Counting the levels of a power plus a logarithm

In the continuum in three dimensions, H = −∇² + V(r) (ħ = 1, mass ½), with V(r) = √r + ln r. For E = 6, 5.3 and 4.5, limit the number N(ℓ) of levels below E with angular momentum ℓ, and the total Σ(2ℓ + 1)N(ℓ).

Limits and their constants are rounded outwards to the digits shown (lower ones down, upper ones up), before being turned into whole counts. The tables' limits and the percentages come from the printed numbers.

In t = ln r, N(ℓ) counts the levels of −d²/dt² − q below −λ², where λ = ℓ + ½ and q = r²(E − V). At E = 6, q = 6r² − r^(5/2) − r² ln r, which peaks at r ≈ 7.7 and vanishes at 12.2. As q ≤ 70.2 ≤ 8.5², only ℓ ≤ 7 can count (Hardy). Each nodal interval needs its own share of ∫q₊^p dt, where q₊ = max(q, 0) (Bargmann for p = 1, otherwise Glaser–Martin–Grosse–Thirring):
∫q₊ dt ≈ 89.624, times 1/2, gives N ≤ 44.82/λ
∫q₊² dt ≈ 4264.4, times 3/16, gives N ≤ 799.6/λ³
∫q₊⁴ dt ≈ 1.4536×10⁷, times 945/8192, gives N ≤ 1677000/λ⁷
∫√q₊ dt ≈ 16.339, times 2/π, gives N ≤ 10.41, as V is monotonic (Calogero–Cohn)
Solvable wells in t, with y ∝ r^b, give both limits. Morse's c + A(2y − y²) has ⌈(√A − √(λ² − c))/|b| − ½⌉ levels. A negative count means none. Interval arithmetic proves:
(a) Aimed at ℓ = 0, y = (r/7.7)^(3/2) allows q ≥ −1.36 + 68(2y − y²), so N ≥ ⌈4.997 − 2√(λ² + 1.36)/3⌉.
(b) Aimed at ℓ = 0, y = (r/7.7)^(5/4) allows q ≤ 71(2y − y²), so N ≤ ⌈6.241 − 4λ/5⌉.
The table has the three integral limits that depend on λ, which are to be rounded down, and the lettered ones, which are to be rounded up. Then come the range that all the limits prove, Calogero and Cohn's included, and the true N from a validated node count.
ℓ | p=1 | p=2 | p=4 | (a) | (b) | proved | N
0 | 89.7 | 6400 | 215000000 | 4.15 | 5.85 | 5–6 | 5
1 | 29.9 | 237 | 98200 | 3.73 | 5.05 | 4–6 | 4
2 | 17.93 | 51.2 | 2750 | 3.15 | 4.25 | 4–5 | 4
3 | 12.9 | 18.7 | 261 | 2.53 | 3.45 | 3–4 | 3
4 | 9.96 | 8.78 | 44.9 | 1.89 | 2.65 | 2–3 | 3
5 | 8.15 | 4.81 | 11.1 | 1.24 | 1.85 | 2 | 2
6 | 6.90 | 2.92 | 3.43 | 0.59 | 1.05 | 1–2 | 1
7 | 5.98 | 1.90 | 1.26 | −0.07 | 0.25 | 0–1 | 1
The total, 135, is bracketed by 5 + 12 + 20 + 21 + 18 + 22 + 13 = 111 and 6 + 18 + 25 + 28 + 27 + 22 + 26 + 15 = 167. For ℓ ≤ 7, Bargmann alone allows 667, and all the integrals 317. Numerically, as λ rises from ½, N drops at λ ≈ 1.25, 2.92, 4.52, 6.08 and 7.62. These have Σλ ≈ 22.39 and Σλ³ ≈ 786.4, which are 50% and 98% of their Lieb–Thirring limits, 44.82 and 799.6.

At E = 5.3, q = 5.3r² − r^(5/2) − r² ln r, which peaks at r ≈ 5.9 and vanishes at 9.38. As q ≤ 38.16 ≤ 6.5², only ℓ ≤ 5 can count. The integrals are about 48.888, 1264.4, 1273500 and 12.087, so N ≤ 24.45/λ, 237.1/λ³, 147000/λ⁷ and 7.70.
(a) Aimed at ℓ = 0, y = (r/5.9)^(3/2) allows q ≥ −0.69 + 37(2y − y²), so N ≥ ⌈3.555 − 2√(λ² + 0.69)/3⌉.
(b) Aimed at ℓ = 0, y = (r/5.9)^(5/4) allows q ≤ 39(2y − y²), so N ≤ ⌈4.496 − 4λ/5⌉.
ℓ | p=1 | p=2 | p=4 | (a) | (b) | proved | N
0 | 48.9 | 1900 | 18900000 | 2.90 | 4.10 | 3–5 | 4
1 | 16.3 | 70.3 | 8610 | 2.41 | 3.30 | 3–4 | 3
2 | 9.78 | 15.2 | 241 | 1.79 | 2.50 | 2–3 | 2
3 | 6.99 | 5.54 | 22.9 | 1.15 | 1.70 | 2 | 2
4 | 5.44 | 2.61 | 3.94 | 0.50 | 0.90 | 1 | 1
5 | 4.45 | 1.43 | 0.97 | −0.16 | 0.10 | 0 | 0
The total, 46, is bracketed by 3 + 9 + 10 + 14 + 9 = 45 and 5 + 12 + 15 + 14 + 9 = 55.

At E = 4.5, q = 4.5r² − r^(5/2) − r² ln r, which peaks at r ≈ 4.2 and vanishes at 6.73. As q ≤ 17.92 ≤ 4.5², only ℓ ≤ 3 can count. The integrals are about 23.055, 279.99, 62162 and 8.3177, so N ≤ 11.53/λ, 52.50/λ³, 7171/λ⁷ and 5.30.
(a) Aimed at ℓ = 0, y = (r/4.2)^(3/2) allows q ≥ −0.45 + 18(2y − y²), so N ≥ ⌈2.328 − 2√(λ² + 0.45)/3⌉.
(b) Aimed at ℓ = 0, y = (r/4.2)^(5/4) allows q ≤ 18(2y − y²), so N ≤ ⌈2.895 − 4λ/5⌉.
ℓ | p=1 | p=2 | p=4 | (a) | (b) | proved | N
0 | 23.1 | 420 | 918000 | 1.77 | 2.50 | 2–3 | 2
1 | 7.69 | 15.6 | 420 | 1.23 | 1.70 | 2 | 2
2 | 4.62 | 3.36 | 11.8 | 0.60 | 0.90 | 1 | 1
3 | 3.30 | 1.23 | 1.12 | −0.05 | 0.10 | 0–1 | 0
The total, 13, is bracketed by 2 + 6 + 5 = 13 and 3 + 6 + 5 + 7 = 21.